A particle on a star with three arms with three leads

A particle hops with amplitude −1 along the bonds 1–2, 1–3, 1–4, and along semi-infinite chains: two at site 2 and one at site 4. The graph's sites have energies ε, and the chains' sites 0. Is the bottom of the spectrum, E₀, a bound state below the band edge −2?
  (a) ε = (1, 0, 1, 1)
  (b) ε = (0, 0, 0, 0)
  (c) ε = (2, 1, 1, 0)
  (d) ε = (1, 0, 0, 1)

Bounds are rounded outwards (lower ones down, upper ones up). Percentages come from the rounded numbers as printed.

(a) No hopping is positive, so for any positive ψ, H minus the ratios Hψ/ψ is a sum of squares. The least ratio is therefore a lower bound, even if ψ is not normalizable. Let ψ change by a factor x with each step out along a chain, where the ratio is then −x − 1/x. With x = 4/5 and ψ = (9, 20, 3, 4), Hψ on the graph is
  9 − 20 − 3 − 4 = −18, −9 − 32 = −41, 3 − 9 = −6, 4 − 9 − 16/5 = −41/5
The least ratio is −41/20 there and −41/20 outside, so E₀ ≥ −2.05.

For an upper bound, take x = 4/5 and ψ = (3, 7, 1, 1). A chain at site i has the amplitudes ψᵢx, ψᵢx², …, which add ψᵢ²x²/(1 − x²) to the squared norm and −2ψᵢ²x/(1 − x²) to the energy. Over the chains Σψᵢ² = 99, so ⟨H⟩ = [−2(21 + 3 + 3) + 9 + 1 + 1 − 99·(40/9)]/[60 + 99·(16/9)] = −483/236 ≤ −2.0466. As that is below −2, the particle binds.

Hence −2.05 ≤ E₀ ≤ −2.0466, a gap of 7.3% of the trial state's binding energy (2.0466 − 2 = 0.0466). Numerically (uncertified) E₀ ≈ −2.04778, so the lower bound has 65% of the slack.

(b) With x = 7/11 and ψ = (25, 27, 12, 16), Hψ is
  −27 − 12 − 16 = −55, −25 − 378/11 = −653/11, −25, −25 − 112/11 = −387/11
The least ratio is −11/5 there and −170/77 outside, so E₀ ≥ −170/77 ≥ −2.2078.

For an upper bound, take x = 2/3 and ψ = (6, 7, 3, 4). Over the chains Σψᵢ² = 114, so ⟨H⟩ = [−2(42 + 18 + 24) − 114·(12/5)]/[110 + 114·(4/5)] = −1104/503 ≤ −2.1948. As that is below −2, the particle binds.

Hence −2.2078 ≤ E₀ ≤ −2.1948, a gap of 6.7% of the trial state's binding energy (2.1948 − 2 = 0.1948). Numerically E₀ ≈ −2.1974, so the lower bound has 80% of the slack.

(c) With x = 1 and ψ = (2, 3, 1, 3), Hψ is
  4 − 3 − 1 − 3 = −3, 3 − 2 − 6 = −5, 1 − 2 = −1, −2 − 3 = −5
The least ratio is −5/3 there and −2 outside, so E₀ ≥ −2. So nothing binds below the band. Long waves on a chain approach −2, so E₀ = −2.

(d) With x = 7/9 and ψ = (2, 4, 1, 1), Hψ is
  2 − 4 − 1 − 1 = −4, −2 − 56/9 = −74/9, −2, 1 − 2 − 7/9 = −16/9
The least ratio is −37/18 there and −130/63 outside, so E₀ ≥ −130/63 ≥ −2.0635.

For an upper bound, take x = 4/5 and ψ = (2, 4, 1, 1). Over the chains Σψᵢ² = 33, so ⟨H⟩ = [−2(8 + 2 + 2) + 4 + 1 − 33·(40/9)]/[22 + 33·(16/9)] = −497/242 ≤ −2.0537. As that is below −2, the particle binds.

Hence −2.0635 ≤ E₀ ≤ −2.0537, a gap of 18% of the trial state's binding energy (2.0537 − 2 = 0.0537). Numerically E₀ ≈ −2.05457, so the lower bound has 91% of the slack.